Raising a lower bound with T1 and T2 operators, a few at a time: 6 electrons in 5 orbitals of guanidine with its N1–C–N4–H9 dihedral at 45°, with one electron removed

Guanidine (CH₅N₃, SMILES NC(N)=N, with its heavy atoms numbered from the left), turned about its C–N4 bond so that the dihedral N1–C–N4–H9 is 45° (from 5°). Bond lengths in Å: C–N4 1.27; N4–H9 1.01. We keep 6 electrons in 5 atom-centred combinations of RHF/6-31G orbitals, and freeze the other 26. They are 1 = sp(N4→H9), 2 = s(H9), 3 = sp(N3), 4 = p(C), 5 = p(N4).

Let a_p and b_p remove an up and a down electron from orbital p, and E_pq = a_p†a_q + b_p†b_q. Then H = Σ h_pq E_pq + ½ Σ (pq|rs) (E_pq E_rs − δ_qr E_ps) is defined by these rounded integrals, with h_pq = h_qp and (pq|rs) = (qp|rs) = (rs|pq). Any others are set to zero. That can drop small repulsion integrals, apart from their mean field, which we add to h. With that and the rounding, this H is only a model of the active space. Energies are in millihartree.
h11 = −2694, h22 = −1907, h33 = −1956, h44 = −1875, h55 = −2414, h12 = −435, h13 = −10, h14 = −87, h15 = 68, h23 = −4, h24 = −4, h25 = 46, h34 = 112, h35 = 18, h45 = −142
(11|11) = 929, (11|22) = 517, (11|33) = 207, (11|44) = 345, (11|55) = 681, (22|22) = 796, (22|33) = 159, (22|44) = 252, (22|55) = 393, (33|33) = 708, (33|44) = 317, (33|55) = 210, (44|44) = 623, (44|55) = 341, (55|55) = 699
(12|12) = 16, (14|14) = 3, (15|15) = 63, (25|25) = 6, (34|34) = 3, (45|45) = 6
(11|12) = −5, (11|14) = −12, (11|15) = −13, (11|25) = 3, (11|34) = 6, (11|35) = −8, (11|45) = −6, (22|12) = 32, (22|14) = −5, (22|15) = −13, (22|25) = 16, (22|34) = 4, (22|35) = −2, (22|45) = 4, (33|12) = −2, (33|15) = 6, (33|34) = 3, (33|35) = −7, (33|45) = −4, (44|14) = −3, (44|15) = 12, (44|25) = −2, (44|34) = 7, (44|35) = −3, (44|45) = −4, (55|12) = −16, (55|15) = −27, (55|25) = −6, (55|34) = 5, (55|35) = −8, (55|45) = −5
(12|15) = −2, (12|45) = 2, (14|15) = −2, (15|45) = 3

Here we take one electron away, and keep the same orbitals and geometry.

E₀ is the lowest energy of this finite-basis H for N↑ = 3 up and N↓ = 2 down electrons. Write u_p = a_p†a_p and d_p = b_p†b_p for the occupations. ⟨H⟩ is linear in the moments, the expectation values of normal-ordered products, which make up the reduced density matrices (RDMs). As H is real, we can take the state to be real, so that a product and its adjoint have the same moment. Minimizing ⟨H⟩ over all values of the moments that meet a chosen set of necessary conditions is a semidefinite program, and gives a lower bound (the variational 2-RDM method, or bootstrap).

The N-representability conditions that we impose are:
- Sum rules: ⟨(N↑ − 3)X⟩ = ⟨(N↓ − 2)X⟩ = 0, where X is 1, a_p†a_q or b_p†b_q.
- The square O†O has ⟨O†O⟩ ≥ 0 for every real combination O of the operators in a chosen basis, so that their moment matrix ⟨A†B⟩ is positive semidefinite. It has a block for each way of changing N↑ and N↓: a†a (with b†b and 1), a†b, b†a, aa, ba, bb, a†a†, a†b†, b†b†, a, b, a† and b†. Complete blocks give the P (pair), Q (hole pair) and G (particle–hole) conditions.

For a cubic operator O, the three-body terms cancel in the anticommutator {O†, O} = O†O + OO†, which we take as its square. So ⟨{O†, O}⟩ ≥ 0 is one more condition on the same moments (Erdahl). Cubic operators in the basis get blocks of their own, with entries ⟨{A†, B}⟩. The blocks are a†aa (with b†ba), b†bb (with a†ba), a†bb and b†aa, which if complete give the T2 condition, and aaa, baa, bba and bbb, which give T1. As in the T2′ condition, blocks a†aa and b†bb can also take linear operators L′ and L″, through ⟨(O + L′)†(O + L′) + (O + L″)(O + L″)†⟩ ≥ 0.

This H is small enough to diagonalize, so we do that first. To make a trial state, we take the main kets of the exact lowest state, and optimize and round their amplitudes. This trial state, which we don't normalize, gives an upper bound. In its kets, pq creates the singlet pair a_p†b_q† + a_q†b_p†, pp creates a_p†b_p†, and a lone p creates a_p†.
ψ = 500|11 33 5⟩ + 422|12 33 5⟩ − 244|11 34 5⟩ + 221|22 33 5⟩ + 220|11 33 4⟩ − 214|12 34 5⟩ + 194|11 55 3⟩ + 183|11 45 3⟩ + 177|12 55 3⟩ + 176|11 44 3⟩ + 163|12 45 3⟩ + 159|12 33 4⟩ + 133|12 44 3⟩ − 117|22 34 5⟩ + 111|22 55 3⟩ + 88|11 44 5⟩ + 88|22 45 3⟩ + 79|12 44 5⟩ + 78|22 33 4⟩ + 72|33 55 1⟩ + 68|22 44 3⟩ + 65|14 55 3⟩ + 63|14 33 5⟩ + 59|33 55 2⟩ − 54|15 44 3⟩ + 54|24 55 3⟩ + 44|22 44 5⟩ + 44|24 33 5⟩ − 44|25 44 3⟩ − 40|15 33 4⟩ − 39|11 33 2⟩ − 36|11 55 4⟩ − 35|34 55 1⟩ − 34|12 55 4⟩ + 33|15 33 2⟩ − 33|25 33 4⟩ − 29|34 55 2⟩ − 28|11 25 3⟩ + 28|13 44 5⟩ + 27|22 33 1⟩ − 26|11 24 3⟩ − 22|22 55 4⟩ + 20|23 44 5⟩ + 19|44 55 1⟩ + 18|15 22 3⟩ + 18|15 24 3⟩ − 18|33 44 1⟩ + 17|11 23 5⟩ + 16|44 55 2⟩ + 15|14 22 3⟩ − 15|15 34 2⟩ − 11|13 22 5⟩ − 11|33 44 2⟩ + 9|11 34 2⟩ + 9|44 55 3⟩ − 8|22 34 1⟩ + 8|33 44 5⟩ + 6|15 44 2⟩ − 5|11 24 5⟩ − 4|11 44 2⟩ + 4|14 22 5⟩ + 3|11 25 4⟩ + 3|22 44 1⟩
Its energy is U ≈ −8553.195. The orbitals hold 1.28, 0.68, 1.42, 0.63 and 0.98 electrons, each rounded separately. By the gap we mean U minus the lower bound, and by a gain or loss a rise or fall of the lower bound. We also use E₀ to judge our progress and decide when to stop.

We start with every linear and quadratic operator in the basis. The bound is then −8555.010.

At each step we look for single operators or small groups that would rule out the current minimizer, and shortlist them, mainly by cheap estimates that use ψ. We try each candidate by solving again, and keep the one that raises the bound most per operator. Those that we show or work through are picked afterwards: the winner, and a sample that favours large gains and violations. Choices are made before rounding, and ties or very near ties are broken arbitrarily. Gains, losses and computed bounds follow from the rounded gaps, so a very small gain or loss shows as zero. Moments, matrix entries, weights and other diagnostics are each rounded from unrounded values, so they can disagree in the last digits, or show as zero when small. Numbers are computed in floating point unless they are called proved. Proved bounds are rounded outwards, and the windows between them come from the printed numbers. By the minimizer we mean the optimal moments, taken near their analytic centre if they aren't unique.

The dual solution is a certificate: it writes ⟨H⟩ as the bound plus nonnegative terms, such as weighted squares. A term's slack is its value in ψ, so the slacks add up to the gap and show where the bound, or ψ, falls short. In a tight certificate, an operator's square can therefore have a large weight only if the operator nearly annihilates ψ. A certificate's split into squares isn't unique, so squares that we quote in different places can come from different splits.

Step 1. The gap is 1.815. We try 12 candidates, and show 4.
Terms with most slack, taking at most one from each block: the square of a5†a1 − 0.79 u2 + 0.7 a4†a2 + 1.04 + … with weight 46 has 0.49; the square of a1†b1 + 0.77 a4†b5 + 0.69 a2†b2 + 0.49 a5†b4 + … with weight 68 has 0.10.
Gains from some candidates: b1†a2a1, b5†a2a1, b5†a4a1, b5†a5a1 and b5†a4a2 → 0.051; b1†a2a1, b5†a2a1, b5†a4a1 and b5†a4a2 → 0.023; b1a2a1, b5a2a1, b5a4a2, b2a5a2 and b5a5a4 → 0.049; b5b2a1, b2b1a2, b4b1a2, b5b1a4 and b2b1a5 → 0.042.
A larger group can help where its members can't. So when progress is slow, we may also add many of a block's operators at once, and repeatedly drop those that the certificate needs least. Of the groups along the way that are small enough for one step (never over 14) and keep over 15% of the gain that the pruning starts with, we take the one that gains most per operator. Blocks that are hardly violated or lack fewer than four operators are left out. A dash means that the operators added gain too little to be worth pruning, or that pruning left no such group. In blocks a†aa and b†bb the pruning starts from only 64 of the missing operators.
block | lowest eigenvalue if complete | missing operators | gain from all | group left by pruning | its gain | per operator
a†aa | −0.0059 | 185 | 1.755 | – | – | –
b†bb | −0.0053 | 185 | 1.750 | – | – | –
a†bb | −0.0021 | 50 | 0.924 | a1†b2b1, a1†b5b1, a1†b5b2, a2†b4b1, a2†b5b2, a3†b5b4, a4†b2b1, a4†b3b1, a4†b5b3, a4†b5b4, a5†b5b1, a5†b5b2, a5†b5b3, a5†b5b4 | 0.163 | 0.012
b†aa | −0.0025 | 50 | 1.030 | b1†a2a1, b1†a4a1, b1†a5a1, b2†a2a1, b2†a4a1, b2†a5a1, b2†a5a2, b3†a5a4, b4†a5a3, b4†a5a4, b5†a2a1, b5†a5a3, b5†a5a4 | 0.157 | 0.012
baa | −0.0025 | 50 | 1.574 | b1a2a1, b2a2a1, b5a2a1, b1a4a1, b5a4a1, b2a5a1, b1a4a2, b3a4a2, b5a4a2, b1a5a2, b2a5a2, b5a5a2 | 0.425 | 0.035
bba | −0.0024 | 50 | 1.454 | b2b1a1, b4b1a1, b4b2a1, b5b2a1, b5b3a1, b2b1a2, b5b1a2, b5b2a2, b4b1a4, b5b1a4, b5b2a4, b2b1a5, b5b2a5 | 0.361 | 0.028
We keep b1a2a1, b2a2a1, b5a2a1, b1a4a1, b5a4a1, b2a5a1, b1a4a2, b3a4a2, b5a4a2, b1a5a2, b2a5a2 and b5a5a2.

In tables, O combines the new operators, and perhaps some already in the basis, so that its square has a negative average at the minimizer.

Step 2, showing only what we keep:
step | gap | add | O | ⟨{O†, O}⟩ | in ψ | gain
2 | 1.390 | b5a3a1 | (no short one found with round coefficients and a sizeable violation) | – | – | 0.060

Step 3. The gap is 1.330. We try 49 candidates, and show 7.
Terms with most slack: the square of d2 − 0.85 u5 + 0.85 d3 + 0.55 d4 + … with weight 72 has 0.23; the square of a5†b5† + 0.73 a1†b1† + 0.47 a1†b2† − 0.37 a2†b1† + … with weight 76 has 0.10.
Gains from some candidates: b1a3a1 → 0.029; b2a3a1 → 0.025; b5a5a1 → 0.031; b2a4a2 → 0.019; b2a4a2 and b4a5a2 → 0.037; b1a5a4 → 0.038; b5b2a1, b2b1a5 and b5b2a5 → 0.001.
We again add many operators at once and prune them. In blocks a†aa and b†bb the pruning starts from only 64 of the missing operators.
block | lowest eigenvalue if complete | missing operators | gain from all | group left by pruning | its gain | per operator
a†aa | −0.0052 | 185 | 1.270 | – | – | –
b†bb | −0.0054 | 185 | 1.265 | – | – | –
a†bb | −0.0026 | 50 | 0.657 | – | – | –
b†aa | −0.0028 | 50 | 0.642 | b1†a2a1, b1†a5a1, b2†a5a1, b2†a5a2, b3†a4a1, b3†a5a4, b4†a5a3, b4†a5a4, b5†a2a1, b5†a4a1, b5†a4a2, b5†a5a2, b5†a5a3, b5†a5a4 | 0.118 | 0.0084
baa | −0.0024 | 37 | 1.089 | b3a3a1, b2a4a1, b3a4a1, b4a4a1, b4a5a1, b5a5a1, b2a4a2, b4a4a2, b3a5a2, b1a5a4, b2a5a4, b4a5a4, b5a5a4 | 0.640 | 0.049
bba | −0.0022 | 50 | 1.096 | b5b1a1, b4b2a1, b5b2a1, b5b4a1, b2b1a2, b3b1a3, b4b1a4, b3b2a4, b4b2a4, b2b1a5, b4b1a5, b5b1a5, b3b2a5, b5b2a5 | 0.274 | 0.020
We keep b3a3a1, b2a4a1, b3a4a1, b4a4a1, b4a5a1, b5a5a1, b2a4a2, b4a4a2, b3a5a2, b1a5a4, b2a5a4, b4a5a4 and b5a5a4.

Steps 4 to 6, showing only what we keep:
step | gap | add | O | ⟨{O†, O}⟩ | in ψ | gain
4 | 0.690 | b4a5a2 | (no short one found with round coefficients and a sizeable violation) | – | – | 0.040
5 | 0.650 | b4a5a3 | (no short one found with round coefficients and a sizeable violation) | – | – | 0.043
6 | 0.607 | b1a5a1 | (no short one found with round coefficients and a sizeable violation) | – | – | 0.039

If a square averages to −v at the minimizer, forcing it up to zero should raise the bound by about kv²/2, where k is its stiffness. A new operator often gains more than that, since it allows other squares too. One extra solve gives the stiffness of every square: 1/k = gᵀ(∇²Φ)⁻¹g, where g is the gradient of that average with respect to the independent moments, and Φ = −μ Σ log det is the interior-point solver's barrier, summed over the blocks and scalar inequalities, at the central path's point with μ = gap/200.

Step 7. The gap is 0.568. We try 27 candidates, and show 8.
add | lowest eigenvector of the enlarged matrix | eigenvalue −v | eigenvector's square in ψ | k | kv²/2 | gain
b3a2a1 | 0.6 b3a2a1 + 0.4 b2a2a1 − 0.4 b2a5a2 + 0.3 b1a5a1 + … | −0.00045 | 0.000082 | 91000 | 0.009 | 0.015
b1a3a1, b3a5a1, b5a5a3 | 0.5 b5a3a1 + 0.4 b3a5a1 + 0.3 b5a5a2 + 0.3 b3a3a1 + … | −0.00071 | 0.00018 | 130000 | 0.033 | 0.075
b2a3a1 | 0.4 b5a2a1 + 0.4 b2a2a1 + 0.3 b1a2a1 + 0.06 b2a3a1 + … | −0.00011 | 0.00014 | 1200000 | 0.007 | 0.014
b3a3a2 | 0.5 b4a4a2 + 0.4 b3a4a1 − 0.4 b3a3a2 + 0.4 b3a3a1 + … | −0.00057 | 0.00021 | 210000 | 0.034 | 0.045
b4a3a2 | 0.4 b3a4a1 − 0.4 b3a4a2 + 0.4 b3a3a1 + 0.4 b4a3a2 + … | −0.00060 | 0.00012 | 180000 | 0.032 | 0.035
b2a4a3 | 0.5 b5a5a4 − 0.4 b3a4a1 + 0.3 b5a5a2 − 0.07 b2a4a3 + … | −0.000064 | 0.00028 | 1100000 | 0.002 | 0.005
b5a4a3 | 0.8 b5a5a4 − 0.2 b1a2a1 + 0.2 b2a5a2 + 0.2 b5a4a3 + … | −0.000068 | 0.000077 | 770000 | 0.002 | 0.004
b1a5a3 | 0.7 b5a5a4 − 0.3 b1a2a1 − 0.3 b3a4a1 − 0.03 b1a5a3 + … | −0.000057 | 0.00015 | 1400000 | 0.002 | 0.005
We keep b3a3a2, which takes three electrons from s(H9) and sp(N3). To see why b3a3a2 and b3a3a1 go together, note that b3a3a2|12 33 5⟩ = b3a3a1|11 33 5⟩. These kets have amplitudes 422 and 500 in ψ, so they cancel in b3a3a2 − 0.84 b3a3a1. Its square averages to 0.041 in ψ, against 0.15 for b3a3a2 alone. The new certificate has b3a3a2 in the square of b1a2a1 − 0.77 b2a2a1 + 0.68 b4a4a2 − 0.46 b3a3a2 + 0.45 b3a3a1 + …, with weight 50.

Step 8. The gap is 0.523. We try 26 candidates, and show 10.
Slack in each block or other part of the certificate, leaving out any that rounds to zero: a†a 0.15, a†b 0.07, b†a 0.01, ba 0.05, bb 0.02, a†a† 0.01, a†b† 0.05, baa 0.16.
add | eigenvector | −v | in ψ | k | kv²/2 | gain
b3a2a1 | 0.6 b3a2a1 − 0.4 b2a5a2 + 0.4 b2a2a1 + 0.3 b1a5a1 + … | −0.00046 | 0.000066 | 77000 | 0.008 | 0.016
b4a2a1 | 0.6 b4a2a1 − 0.3 b2a2a1 − 0.3 b3a4a1 + 0.3 b4a4a1 + … | −0.00036 | 0.000080 | 150000 | 0.010 | 0.020
b1a3a1 | 0.5 b5a2a1 + 0.4 b3a4a1 + 0.3 b3a3a1 + 0.07 b1a3a1 + … | −0.00019 | 0.00016 | 510000 | 0.009 | 0.017
b1a3a1, b3a5a1 | 0.5 b5a3a1 + 0.3 b3a5a1 + 0.3 b5a2a1 + 0.3 b3a3a1 + … | −0.00047 | 0.00017 | 140000 | 0.015 | 0.041
b1a3a1, b1a3a2, b3a5a4 | 0.4 b3a5a4 − 0.4 b1a4a1 − 0.3 b3a4a1 + 0.3 b2a4a2 + … | −0.00064 | 0.00019 | 110000 | 0.023 | 0.071
b1a3a2 | 0.5 b5a2a1 + 0.4 b2a2a1 + 0.3 b5a5a2 + 0.06 b1a3a2 + … | −0.00013 | 0.000092 | 960000 | 0.008 | 0.015
b2a3a2 | 0.5 b5a2a1 + 0.5 b1a2a1 + 0.3 b1a4a1 + 0.08 b2a3a2 + … | −0.000086 | 0.00010 | 1300000 | 0.005 | 0.010
b5a3a2 | 0.5 b4a5a2 + 0.4 b5a3a2 − 0.3 b5a4a2 + 0.3 b3a3a2 + … | −0.00015 | 0.00012 | 260000 | 0.003 | 0.005
b3a5a3, b3a5a4 | 0.7 b3a5a4 − 0.3 b3a4a1 + 0.3 b3a5a3 − 0.2 b2a5a2 + … | −0.00066 | 0.00010 | 140000 | 0.030 | 0.044
b3a5a4 | 0.5 b3a5a4 − 0.4 b3a4a1 − 0.3 b4a5a3 + 0.3 b5a5a4 + … | −0.00040 | 0.00016 | 150000 | 0.012 | 0.019
We keep b1a3a1, b1a3a2 and b3a5a4.

Step 9. The gap is 0.452. We try 17 candidates, and show 8.
Terms with most slack: the square of u1 − 0.91 a1†a2 − 0.81 d2 + 0.7 u5 + … with weight 195 has 0.06; the square of b5a5a2 − 0.67 b1a4a1 − 0.66 b5a4a1 + 0.56 b2a4a2 + … with weight 69 has 0.043.
add | eigenvector | −v | in ψ | k | kv²/2 | gain
b3a2a1 | 0.6 b3a2a1 − 0.4 b2a5a2 + 0.3 b1a5a1 − 0.3 b1a4a1 + … | −0.00054 | 0.000068 | 54000 | 0.008 | 0.020
b4a2a1 | 0.6 b4a2a1 − 0.5 b2a2a1 − 0.3 b1a2a1 + 0.2 b4a4a1 + … | −0.00033 | 0.00011 | 160000 | 0.009 | 0.016
b3a5a1 | 0.5 b5a3a1 + 0.4 b3a5a1 + 0.3 b3a3a1 + 0.2 b5a5a1 + … | −0.00036 | 0.00016 | 230000 | 0.015 | 0.025
b2a3a2 | 0.4 b1a5a2 + 0.3 b3a5a4 − 0.3 b1a4a2 + 0.3 b2a3a2 + … | −0.00020 | 0.00015 | 360000 | 0.007 | 0.011
b2a4a3 | 0.6 b3a5a4 − 0.4 b4a5a3 − 0.3 b4a5a4 + 0.1 b2a4a3 + … | −0.00013 | 0.000082 | 500000 | 0.004 | 0.009
b3a4a3 | 0.5 b5a5a4 + 0.4 b3a4a3 + 0.3 b3a5a4 − 0.2 b4a5a4 + … | −0.000095 | 0.00014 | 370000 | 0.002 | 0.007
b1a5a3 | 0.5 b3a5a4 − 0.4 b4a5a3 − 0.3 b4a5a4 + 0.06 b1a5a3 + … | −0.00015 | 0.00010 | 430000 | 0.005 | 0.009
b3a5a3 | 0.7 b3a5a4 + 0.3 b3a5a3 − 0.3 b4a5a4 − 0.2 b3a4a1 + … | −0.00031 | 0.000084 | 330000 | 0.016 | 0.025
We keep b3a5a1, which takes three electrons from sp(N4→H9), sp(N3) and p(N4). Note that b4a5a1|11 34 5⟩ = b3a5a1|11 33 5⟩ and b4a5a1|11 45 3⟩ = −b3a5a1|11 33 5⟩. In ψ, |11 34 5⟩, |11 45 3⟩ and |11 33 5⟩ have amplitudes −244, 183 and 500, so they cancel in b4a5a1 + 0.85 b3a5a1. Its square averages to 0.11 in ψ, against 0.24 for b4a5a1 alone.

Step 10. The gap is 0.427. We try 16 candidates, and show 8.
add | eigenvector | −v | in ψ | k | kv²/2 | gain
b3a2a1 | 0.6 b3a2a1 − 0.4 b2a5a2 + 0.3 b1a5a1 + 0.3 b5a2a1 + … | −0.00046 | 0.000084 | 61000 | 0.006 | 0.017
b4a2a1 | 0.6 b4a2a1 − 0.4 b2a2a1 + 0.3 b4a4a1 − 0.3 b1a2a1 + … | −0.00039 | 0.00010 | 170000 | 0.013 | 0.022
b2a3a1 | 0.4 b2a3a1 − 0.3 b1a3a2 − 0.3 b1a2a1 − 0.3 b3a5a4 + … | −0.00026 | 0.00011 | 160000 | 0.005 | 0.010
b4a3a1 | 0.5 b4a3a1 − 0.5 b2a2a1 + 0.4 b5a2a1 + 0.4 b3a3a1 + … | −0.00024 | 0.00012 | 270000 | 0.008 | 0.009
b2a3a2 | 0.4 b1a5a2 − 0.3 b1a3a1 + 0.3 b3a5a4 + 0.3 b2a3a2 + … | −0.00027 | 0.00018 | 200000 | 0.007 | 0.012
b4a4a3 | 0.6 b4a4a3 + 0.3 b1a4a1 − 0.3 b4a5a3 − 0.3 b2a4a2 + … | −0.00031 | 0.00018 | 120000 | 0.006 | 0.012
b5a4a3 | 0.4 b3a5a4 − 0.3 b5a4a3 − 0.3 b3a4a1 − 0.3 b3a3a1 + … | −0.00020 | 0.00011 | 210000 | 0.004 | 0.011
b3a5a3 | 0.7 b3a5a4 + 0.4 b3a5a3 − 0.3 b4a5a4 + 0.2 b4a4a1 + … | −0.00028 | 0.000078 | 370000 | 0.015 | 0.021
We keep b4a2a1, which takes three electrons from sp(N4→H9), s(H9) and p(C). Note that (b4a2a1)†|14 33 5⟩ = −(b4a4a1)†|12 33 5⟩ and (b4a2a1)†|15 33 4⟩ = (b4a4a1)†|12 33 5⟩. In ψ, |14 33 5⟩, |15 33 4⟩ and |12 33 5⟩ have amplitudes 63, −40 and 422, so they cancel in the adjoint of b4a2a1 + 0.24 b4a4a1. Its square averages to 0.0019 in ψ, against 0.015 for b4a2a1 alone. The new certificate has b4a2a1 in the square of b5a5a4 − 0.71 b2a2a1 + 0.67 b4a2a1 + 0.54 b5a2a1 + 0.31 b4a4a1 + …, with weight 63, and its cross terms with b4a2a1 supply −46 of the coefficient −284 of ⟨b4†b5⟩ in ⟨H⟩.

Step 11. The gap is 0.405. We try 15 candidates, and show 6.
add | eigenvector | −v | in ψ | k | kv²/2 | gain
b3a2a1 | 0.6 b3a2a1 − 0.4 b2a5a2 + 0.4 b1a5a1 + 0.3 b5a2a1 + … | −0.00038 | 0.000079 | 180000 | 0.013 | 0.020
b2a3a2 | 0.4 b1a5a2 − 0.3 b1a3a1 + 0.3 b1a2a1 + 0.3 b2a3a2 + … | −0.00020 | 0.00015 | 270000 | 0.005 | 0.010
b4a3a2 | 0.5 b4a3a2 + 0.3 b5a5a2 + 0.3 b3a3a2 − 0.3 b1a2a1 + … | −0.00022 | 0.000063 | 250000 | 0.006 | 0.014
b1a5a3 | 0.4 b4a5a4 − 0.4 b3a5a4 + 0.3 b4a5a3 − 0.07 b1a5a3 + … | −0.00018 | 0.00010 | 490000 | 0.008 | 0.015
b3a5a3 | 0.6 b3a5a4 + 0.3 b3a5a3 − 0.3 b4a5a4 − 0.3 b3a4a1 + … | −0.00025 | 0.000054 | 400000 | 0.013 | 0.020
b5a5a3 | 0.4 b5a5a4 + 0.4 b4a5a4 + 0.4 b5a3a1 + 0.3 b5a5a3 + … | −0.00029 | 0.00011 | 270000 | 0.011 | 0.021
We keep b5a5a3, which takes three electrons from sp(N3) and p(N4).

Step 12. The gap is 0.384. We try 16 candidates, and show 9.
Slack by part: a†a 0.112, a†b 0.037, b†a 0.012, ba 0.033, bb 0.024, a†a† 0.005, a†b† 0.050, baa 0.111.
add | eigenvector | −v | in ψ | k | kv²/2 | gain
b3a2a1 | 0.6 b3a2a1 − 0.4 b2a5a2 + 0.4 b1a5a1 + 0.2 b5a2a1 + … | −0.00039 | 0.000068 | 130000 | 0.010 | 0.017
b2a3a1, b4a3a2, b5a3a2 | 0.4 b4a3a2 − 0.3 b4a5a2 − 0.3 b5a3a2 − 0.3 b2a3a1 + … | −0.00056 | 0.000082 | 150000 | 0.024 | 0.042
b4a3a1 | 0.5 b2a2a1 − 0.5 b4a3a1 − 0.4 b5a2a1 − 0.3 b3a3a1 + … | −0.00024 | 0.00010 | 240000 | 0.007 | 0.009
b2a3a2 | 0.4 b1a5a2 − 0.3 b1a3a1 + 0.3 b2a3a2 + 0.3 b1a2a1 + … | −0.00018 | 0.00016 | 190000 | 0.003 | 0.006
b4a3a2 | 0.5 b4a3a2 + 0.3 b3a3a2 + 0.3 b5a2a1 + 0.3 b5a5a2 + … | −0.00029 | 0.000093 | 210000 | 0.009 | 0.016
b4a4a3 | 0.6 b4a4a3 + 0.4 b1a4a1 − 0.4 b2a4a2 − 0.3 b4a5a3 + … | −0.00025 | 0.00016 | 160000 | 0.005 | 0.008
b1a5a3 | 0.5 b5a5a4 + 0.4 b5a5a3 − 0.4 b5a5a2 + 0.1 b1a5a3 + … | −0.00023 | 0.00010 | 260000 | 0.007 | 0.014
b2a5a3 | 0.4 b5a5a4 + 0.3 b5a5a3 + 0.3 b5a3a1 + 0.1 b2a5a3 + … | −0.00021 | 0.00010 | 350000 | 0.008 | 0.015
b3a5a3 | 0.5 b3a5a4 + 0.4 b3a5a3 + 0.3 b5a5a4 − 0.3 b5a5a1 + … | −0.00021 | 0.000045 | 460000 | 0.010 | 0.018
We keep b3a5a3, which takes three electrons from sp(N3) and p(N4). Note that b3a5a4|12 34 5⟩ = b3a5a3|12 33 5⟩. These kets have amplitudes −214 and 422 in ψ, so they cancel in b3a5a4 + 0.51 b3a5a3. Its square averages to 0.014 in ψ, against 0.10 for b3a5a4 alone.

Step 13. The gap is 0.366. We try 13 candidates, and show 7.
add | eigenvector | −v | in ψ | k | kv²/2 | gain
b3a2a1 | 0.6 b3a2a1 − 0.4 b2a5a2 + 0.4 b1a5a1 − 0.3 b1a4a1 + … | −0.00041 | 0.000064 | 120000 | 0.010 | 0.019
b2a3a1 | 0.4 b2a3a1 − 0.4 b1a4a1 + 0.4 b2a4a2 − 0.3 b1a3a2 + … | −0.00037 | 0.000088 | 120000 | 0.008 | 0.014
b4a3a1 | 0.5 b2a2a1 − 0.4 b4a3a1 − 0.4 b5a2a1 + 0.3 b3a4a1 + … | −0.00010 | 0.00010 | 330000 | 0.002 | 0.004
b2a3a2 | 0.4 b1a5a2 − 0.3 b1a3a1 + 0.3 b2a3a2 + 0.3 b2a4a1 + … | −0.00020 | 0.00013 | 190000 | 0.004 | 0.008
b5a3a2 | 0.4 b5a3a2 + 0.3 b1a5a1 − 0.3 b2a5a2 + 0.3 b5a5a1 + … | −0.00024 | 0.000094 | 230000 | 0.007 | 0.010
b2a4a3 | 0.4 b5a5a2 − 0.3 b5a3a1 − 0.3 b1a4a1 − 0.1 b2a4a3 + … | −0.000063 | 0.00013 | 610000 | 0.001 | 0.004
b5a4a3 | 0.4 b5a4a3 − 0.3 b4a5a4 − 0.3 b5a5a2 + 0.3 b4a5a2 + … | −0.000062 | 0.00014 | 330000 | 0.001 | 0.002
We keep b3a2a1, which takes three electrons from sp(N4→H9), s(H9) and sp(N3). The new certificate has b3a2a1 in the square of b5a2a1 − 0.56 b4a5a4 + 0.5 b3a2a1 − 0.45 b2a5a1 + …, with weight 81.

Step 14. The gap is 0.347. We try 13 candidates.
As a check, we then solve for each operator not yet in block baa, with these gains: b2a3a1 → 0.013; b4a3a1 → 0.004; b2a3a2 → 0.006; b4a3a2 → 0.008; b5a3a2 → 0.009; b1a4a3 → 0.004; b2a4a3 → 0.004; b3a4a3 → 0.010; b4a4a3 → 0.007; b5a4a3 → 0.003; b1a5a3 → 0.009; b2a5a3 → 0.011.
The best of these is also the best of our candidates. We keep b2a3a1, which takes three electrons from sp(N4→H9), s(H9) and sp(N3).

Step 15. The gap is 0.334. We try 15 candidates, and show 8.
Terms with most slack: the square of u1 − 0.91 a1†a2 − 0.8 d2 + 0.74 u5 + … with weight 182 has 0.05; the square of b5a5a2 − 0.73 b5a2a1 + 0.73 b4a5a4 − 0.73 b5a4a1 + … with weight 35 has 0.023; the square of a1†b1† + 0.65 a1†b2† + 0.62 a2†b1† + 0.58 a2†b2† + … with weight 85 has 0.020.
add | eigenvector | −v | in ψ | k | kv²/2 | gain
b4a3a2, b5a3a2 | 0.4 b5a3a2 + 0.4 b4a5a2 − 0.4 b4a3a2 + 0.2 b4a4a2 + … | −0.00037 | 0.000066 | 220000 | 0.015 | 0.026
b4a3a2, b5a3a2, b2a5a3 | 0.4 b5a3a2 + 0.4 b4a5a2 − 0.3 b4a3a2 + 0.2 b4a4a2 + … | −0.00044 | 0.000038 | 180000 | 0.017 | 0.036
b5a3a2 | 0.4 b5a3a2 + 0.3 b4a5a2 + 0.3 b5a4a1 − 0.3 b1a5a2 + … | −0.00023 | 0.000068 | 270000 | 0.007 | 0.012
b5a3a2, b2a5a3 | 0.4 b5a3a2 + 0.3 b4a5a2 + 0.3 b5a5a1 − 0.3 b5a5a2 + … | −0.00037 | 0.000048 | 160000 | 0.011 | 0.023
b1a4a3 | 0.6 b5a5a2 − 0.3 b5a4a1 + 0.3 b4a5a3 − 0.1 b1a4a3 + … | −0.000064 | 0.000087 | 590000 | 0.001 | 0.004
b5a4a3 | 0.4 b3a5a4 + 0.3 b5a4a3 − 0.3 b5a4a1 + 0.3 b4a5a1 + … | −0.000039 | 0.00014 | 580000 | <0.001 | 0.002
b1a5a3 | 0.4 b5a5a2 − 0.4 b5a5a4 − 0.4 b5a5a3 − 0.1 b1a5a3 + … | −0.00018 | 0.000084 | 240000 | 0.004 | 0.010
b2a5a3 | 0.4 b5a3a1 − 0.3 b5a5a2 + 0.3 b5a5a3 + 0.1 b2a5a3 + … | −0.00016 | 0.000072 | 370000 | 0.005 | 0.011
We keep b4a3a2 and b5a3a2. Note that b4a3a2|12 34 5⟩ = b3a3a1|11 33 5⟩ and b4a3a2|12 45 3⟩ = −b3a3a1|11 33 5⟩. In ψ, |12 34 5⟩, |12 45 3⟩ and |11 33 5⟩ have amplitudes −214, 163 and 500, so they cancel in b4a3a2 + 0.75 b3a3a1. Its square averages to 0.057 in ψ, against 0.17 for b4a3a2 alone. The new certificate has b4a3a2 in the square of b5a5a2 − 0.87 b4a5a2 + 0.8 b4a3a2 − 0.79 b2a2a1 + …, with weight 24, and its cross terms with b4a3a2 supply 33 of the coefficient 36 of ⟨a3†a5⟩ in ⟨H⟩.

Step 16. The gap is 0.308. We try 9 candidates, and show 7.
add | eigenvector | −v | in ψ | k | kv²/2 | gain
b4a3a1 | 0.4 b4a3a1 − 0.3 b2a2a1 + 0.3 b3a3a1 − 0.3 b3a4a1 + … | −0.00010 | 0.000049 | 380000 | 0.002 | 0.005
b1a4a3 | 0.3 b4a5a3 + 0.3 b5a5a2 + 0.3 b5a3a1 − 0.1 b1a4a3 + … | −0.00010 | 0.00013 | 490000 | 0.002 | 0.006
b3a4a3 | 0.5 b3a4a3 − 0.4 b3a5a3 + 0.3 b3a3a1 + 0.2 b5a5a4 + … | −0.00010 | 0.00010 | 330000 | 0.002 | 0.004
b4a4a3 | 0.5 b4a4a3 − 0.3 b3a3a1 + 0.3 b3a5a4 − 0.2 b4a5a3 + … | −0.00011 | 0.00011 | 430000 | 0.003 | 0.005
b5a4a3 | 0.3 b5a4a1 − 0.3 b3a3a1 − 0.3 b5a4a3 + 0.3 b5a5a4 + … | −0.000050 | 0.00011 | 580000 | 0.001 | 0.002
b1a5a3 | 0.4 b5a5a4 + 0.3 b5a5a3 + 0.3 b4a5a2 + 0.1 b1a5a3 + … | −0.00018 | 0.000076 | 240000 | 0.004 | 0.011
b2a5a3 | 0.3 b5a3a2 + 0.3 b4a5a2 − 0.3 b4a5a3 + 0.2 b2a5a3 + … | −0.00016 | 0.000042 | 310000 | 0.004 | 0.010
We keep b1a5a3, which takes three electrons from sp(N4→H9), sp(N3) and p(N4).

Step 17. The gap is 0.297. We try 8 candidates, and show 7.
add | eigenvector | −v | in ψ | k | kv²/2 | gain
b4a3a1 | 0.4 b4a3a1 − 0.3 b3a4a1 + 0.3 b3a3a1 − 0.2 b4a5a1 + … | −0.000070 | 0.000045 | 500000 | 0.001 | 0.004
b2a3a2 | 0.4 b1a3a1 − 0.3 b2a3a2 + 0.3 b5a3a1 + 0.3 b1a4a1 + … | −0.00016 | 0.000072 | 440000 | 0.006 | 0.010
b1a4a3 | 0.3 b3a3a1 − 0.3 b2a5a4 + 0.3 b5a3a1 − 0.1 b1a4a3 + … | −0.000045 | 0.00010 | 820000 | 0.001 | 0.002
b2a4a3 | 0.3 b5a4a1 + 0.3 b2a5a4 − 0.3 b4a5a3 + 0.1 b2a4a3 + … | −0.000046 | 0.000093 | 930000 | 0.001 | 0.003
b3a4a3 | 0.6 b3a4a3 − 0.3 b3a5a3 − 0.3 b5a5a3 + 0.3 b3a3a1 + … | −0.00015 | 0.000074 | 280000 | 0.003 | 0.010
b4a4a3 | 0.5 b4a4a3 − 0.4 b3a3a1 − 0.3 b4a5a3 + 0.3 b3a5a4 + … | −0.00013 | 0.000064 | 390000 | 0.003 | 0.007
b2a5a3 | 0.4 b5a3a1 + 0.3 b2a5a4 + 0.3 b5a4a1 + 0.2 b2a5a3 + … | −0.00011 | 0.000082 | 560000 | 0.003 | 0.008
We keep b2a3a2, which takes three electrons from s(H9) and sp(N3).

Step 18. The gap is 0.287. We try 7 candidates, and show 6.
add | eigenvector | −v | in ψ | k | kv²/2 | gain
b4a3a1 | 0.5 b4a3a1 + 0.4 b3a3a1 − 0.3 b3a4a1 + 0.3 b1a4a1 + … | −0.000087 | 0.000055 | 460000 | 0.002 | 0.006
b1a4a3 | 0.4 b4a5a3 + 0.3 b3a3a1 + 0.3 b5a3a1 − 0.1 b1a4a3 + … | −0.000055 | 0.000081 | 1200000 | 0.002 | 0.003
b3a4a3 | 0.5 b3a4a3 − 0.3 b5a5a3 − 0.3 b3a5a3 + 0.3 b3a3a1 + … | −0.00015 | 0.000069 | 230000 | 0.003 | 0.011
b4a4a3 | 0.5 b4a4a3 − 0.4 b3a3a1 − 0.3 b4a5a3 − 0.2 b3a4a1 + … | −0.00012 | 0.000057 | 400000 | 0.003 | 0.008
b5a4a3 | 0.4 b5a5a2 − 0.4 b5a4a1 + 0.2 b3a5a3 + 0.2 b5a4a3 + … | −0.000031 | 0.000089 | 1000000 | <0.001 | 0.001
b2a5a3 | 0.4 b5a3a1 + 0.3 b5a4a1 + 0.2 b5a3a2 + 0.2 b2a5a3 + … | −0.000086 | 0.000066 | 770000 | 0.003 | 0.008
We keep b3a4a3, which takes three electrons from sp(N3) and p(C).

Step 19. The gap is 0.276. We try 7 candidates, and show 4.
Gains from some candidates: b4a3a1 → 0.005; b2a4a3 → 0.004; b4a4a3 → 0.005; b2a5a3 → 0.008.
We again add many operators at once and prune them. In blocks a†aa and b†bb the pruning starts from only 64 of the missing operators.
block | lowest eigenvalue if complete | missing operators | gain from all | group left by pruning | its gain | per operator
a†aa | −0.0019 | 185 | 0.218 | – | – | –
b†bb | −0.0030 | 185 | 0.212 | – | – | –
a†bb | −0.0013 | 50 | 0.080 | – | – | –
b†aa | −0.00027 | 50 | 0.027 | – | – | –
baa | −0.00013 | 6 | 0.035 | b4a3a1, b1a4a3, b4a4a3, b5a4a3, b2a5a3 | 0.033 | 0.0066
bba | −0.0016 | 50 | 0.145 | b5b1a1, b5b2a1, b4b3a3, b2b1a4, b3b1a4, b4b1a4, b5b4a4, b2b1a5, b5b1a5, b5b4a5 | 0.029 | 0.0029
We keep b2a5a3, which takes three electrons from s(H9), sp(N3) and p(N4).

Step 20. The gap is 0.268. We try 5 candidates, and show 4.
Gains from some candidates: b4a3a1 → 0.006; b2a4a3 → 0.004; b4a4a3 → 0.005; b5a4a3 → 0.004.
We again add many operators at once and prune them. In blocks a†aa and b†bb the pruning starts from only 64 of the missing operators.
block | lowest eigenvalue if complete | missing operators | gain from all | group left by pruning | its gain | per operator
a†aa | −0.0018 | 185 | 0.210 | – | – | –
b†bb | −0.0029 | 185 | 0.204 | – | – | –
a†bb | −0.0012 | 50 | 0.075 | – | – | –
b†aa | −0.00022 | 50 | 0.022 | – | – | –
baa | −0.00014 | 5 | 0.027 | b4a3a1, b1a4a3, b4a4a3, b5a4a3 | 0.025 | 0.0063
bba | −0.0016 | 50 | 0.138 | – | – | –
We keep b4a3a1, b1a4a3, b4a4a3 and b5a4a3.

At step 2 we also tried adding many operators at once and pruning them, but got no better small group. With 49 operators added, the bound is −8553.438 and the gap is 0.243. We stop here to keep the program small.

To judge what completing one block would gain, we can add up kv²/2 over the negative eigenvectors that it would have at the last minimizer:
block | lowest eigenvalue | Σ kv²/2 | gain
a†aa | −0.0018 | 0.50 | 0.186
b†bb | −0.0029 | 0.38 | 0.180
a†bb | −0.0012 | 0.089 | 0.073
b†aa | −0.00020 | 0.017 | 0.019
aaa | 0 | 0 | 0.000
baa | −0.000022 | 0.001 | 0.002
bba | −0.0015 | 0.14 | 0.121
bbb | 0 | 0 | 0.000
Completing every cubic block would leave a gap of 0.048.

The sum-of-squares certificate for the conditions that we chose, rounded to rational numbers and verified in exact arithmetic, proves E₀ ≥ −8553.439. These are some of its main squares:
weight | operator | slack
300 | b5a2a1 − 0.35 b4a5a4 + 0.23 b3a2a1 + 0.14 b5a4a1 + … | 0.007
288 | b2a2a1 − 0.19 b5a5a2 + 0.14 b5a5a4 + 0.14 b4a5a2 + … | 0.006
242 | b1a5a2 − 0.92 b2a5a1 + 0.38 b4a4a3 + 0.2 b3a4a3 + … | 0.007
209 | b5a5a4 + 0.39 b1a2a1 + 0.19 b3a5a4 + 0.19 b3a3a1 + … | 0.006
176 | b1a4a1 − 0.87 b2a4a2 + 0.57 b2a5a2 − 0.36 b2a4a1 + … | 0.009
157 | b1a2a1 − 0.36 b5a4a1 − 0.2 b5a5a1 + 0.2 b4a5a1 + … | 0.004

With the trial state, we have proved −8553.439 ≤ E₀ ≤ −8553.195, a window of 0.244. Our earlier diagonalization gave E₀ ≈ −8553.238, so the lower bound is off by 0.201 and the upper by 0.043.